Handy–Bessis bounds for the potential 1/r⁴ − 3/r − r³ + r⁴ (three dimensions, ℓ = 3)

A particle in three dimensions has H = p² + V(r), with V = 1/r⁴ − 3/r − r³ + r⁴ and ħ = 2m = 1. Its angular momentum is ℓ = 3. Bound the lowest level of this sector, E₀.

Bounds, including derived ones, are rounded outwards (lower ones down, upper ones up). Widths and widening factors come from the printed numbers.

The reduced radial function u obeys −u″ + Uu = Eu, with U = r⁻⁴ + 12r⁻² − 3r⁻¹ − r³ + r⁴, and vanishes at the origin faster than any power. The lowest state has no node, so μₜ = ∫rᵗu dr are the moments of a positive measure. For a test function h, (H − E)h = R with
  R = −h″ + (r⁴ − r³ − 3r⁻¹ + 12r⁻² + r⁻⁴ − E)h.
At E = E₀, ∫Ru dr = 0. Taking h = rᵗ for any integer t gives
  μₜ₊₄ − μₜ₊₃ − Eμₜ − 3μₜ₋₁ − (t + 3)(t − 4)μₜ₋₂ + μₜ₋₄ = 0
With μ₀ = 1, in terms of E, μ₁, μ₋₁, μ₂, μ₋₂, μ₃, μ₋₃ and μ₄,
  μ₋₄ = E + 3μ₋₁ − 12μ₋₂ + μ₃ − μ₄
  μ₋₅ = Eμ₋₁ + μ₂ + 3μ₋₂ − μ₃ − 10μ₋₃
  μ₅ = 3 + Eμ₁ − 12μ₋₁ − μ₋₃ + μ₄
  μ₋₆ = −6E + μ₁ − 18μ₋₁ − μ₂ + 72μ₋₂ + Eμ₋₂ − 6μ₃ + 3μ₋₃ + 6μ₄

Their Hankel matrix must be positive, also when weighted by r. Where that fails, some h has R > 0, which the integral above forbids at E₀. At E = 6.6,
  h = 10r² − 76r + 189.7 − 177r⁻¹ + 76r⁻² − 14r⁻³ + r⁻⁴
  h″ = 20 − 354r⁻³ + 456r⁻⁴ − 168r⁻⁵ + 20r⁻⁶
  R = 10r⁶ − 86r⁵ + 265.7r⁴ − 366.7r³ + 187r² + 381.6r − 909.02 − 313.9r⁻¹ + 2315.8r⁻² − 1981.6r⁻³ + 681.1r⁻⁴ − 180r⁻⁵ + 68r⁻⁶ − 14r⁻⁷ + r⁻⁸
R is positive for r > 0, with minimum 0.39 at r ≈ 1.57. As h > 0 too, the local energy E + R/h exceeds E, and E₀ > 6.6 (Barta).
At E = 8,
  h = 3000r³ − 20000r² + 47300r − 48660 + 24900r⁻¹ − 6000r⁻² + 600r⁻³ + r⁻⁵
  h″ = 18000r − 40000 + 49800r⁻³ − 36000r⁻⁴ + 7200r⁻⁵ + 30r⁻⁷
  R = 3000r⁷ − 23000r⁶ + 67300r⁵ − 95960r⁴ + 49560r³ + 120100r² − 293800r + 46780 + 517381r⁻¹ − 630621r⁻² + 309500r⁻³ − 86460r⁻⁴ + 24892r⁻⁵ − 6003r⁻⁶ + 582r⁻⁷ + r⁻⁹
R is positive for r > 0, with minimum 46 at r ≈ 1.58. Also h > 0, so E₀ > 8.
The table has the best bounds found as more moments are used, each with an exactly checked h. Diagonalization guides the search for E. The interval's width is relative to the first excitation energy in this sector, E₁ − E₀ ≈ 9.34.

moments | matrix size | E₀ | width | seconds
r⁻⁵ to r³ | 5 | ≥ 4.2 | — | 0.02
r⁻⁶ to r⁴ | 6 | ≥ 5.6 | — | 0.02
r⁻⁷ to r⁵ | 7 | ≥ 5.6 | — | 0.04
r⁻⁸ to r⁶ | 8 | [6.8, 329.8] | 35 | 0.1
r⁻⁹ to r⁷ | 9 | [8.5, 24.6] | 1.7 | 0.08
r⁻¹¹ to r⁹ | 11 | [8.7, 10.05] | 0.14 | 0.1
r⁻¹³ to r¹¹ | 13 | [9.49, 9.83] | 0.036 | 0.2
r⁻¹⁵ to r¹³ | 15 | [9.561, 9.628] | 0.0072 | 0.3
r⁻¹⁷ to r¹⁵ | 17 | [9.593, 9.605] | 0.0013 | 0.4
r⁻²¹ to r¹⁹ | 21 | [9.59858, 9.59896] | 4.1×10⁻⁵ | 0.9

With moments from r⁻¹³ to r¹¹: leaving out the matrix weighted by r widens the interval to [9.40, 10.2], by a factor of 2.4.

E₀ is concave in the coefficient of r⁴ in V, with slope ⟨r⁴⟩. The same method gives E₀ ≥ 9.31052 at 0.96 and E₀ ≥ 9.87531 at 1.04. The chords to E₀ ≤ 9.59896 at 1 put ⟨r⁴⟩ in [6.90, 7.22], and diagonalization gives 7.06.

Let E* be the lowest level for ℓ = 4. With test functions h,
  R = −h″ + (r⁴ − r³ − 3r⁻¹ + 20r⁻² + r⁻⁴ − E)h
  μₜ₊₄ − μₜ₊₃ − Eμₜ − 3μₜ₋₁ − (t + 4)(t − 5)μₜ₋₂ + μₜ₋₄ = 0
  μ₋₄ = E + 3μ₋₁ − 20μ₋₂ + μ₃ − μ₄
  μ₋₅ = Eμ₋₁ + μ₂ + 3μ₋₂ − μ₃ − 18μ₋₃
  μ₅ = 3 + Eμ₁ − 20μ₋₁ − μ₋₃ + μ₄
At E = 10,
  h = 3r² − 25r + 71.2 − 81r⁻¹ + 43r⁻² − 10r⁻³ + r⁻⁴
  h″ = 6 − 162r⁻³ + 258r⁻⁴ − 120r⁻⁵ + 20r⁻⁶
  R = 3r⁶ − 28r⁵ + 96.2r⁴ − 152.2r³ + 94r² + 188r − 572 + 95.4r⁻¹ + 1240r⁻² − 1512r⁻³ + 693.2r⁻⁴ − 164r⁻⁵ + 43r⁻⁶ − 10r⁻⁷ + r⁻⁸
R is positive for r > 0, with minimum 0.19 at r ≈ 1.67. Also h > 0, so E* > 10.
Moments from r⁻²¹ to r¹⁹ put E* in [13.25132, 13.25194], and E* − E₀ in [3.65236, 3.65336].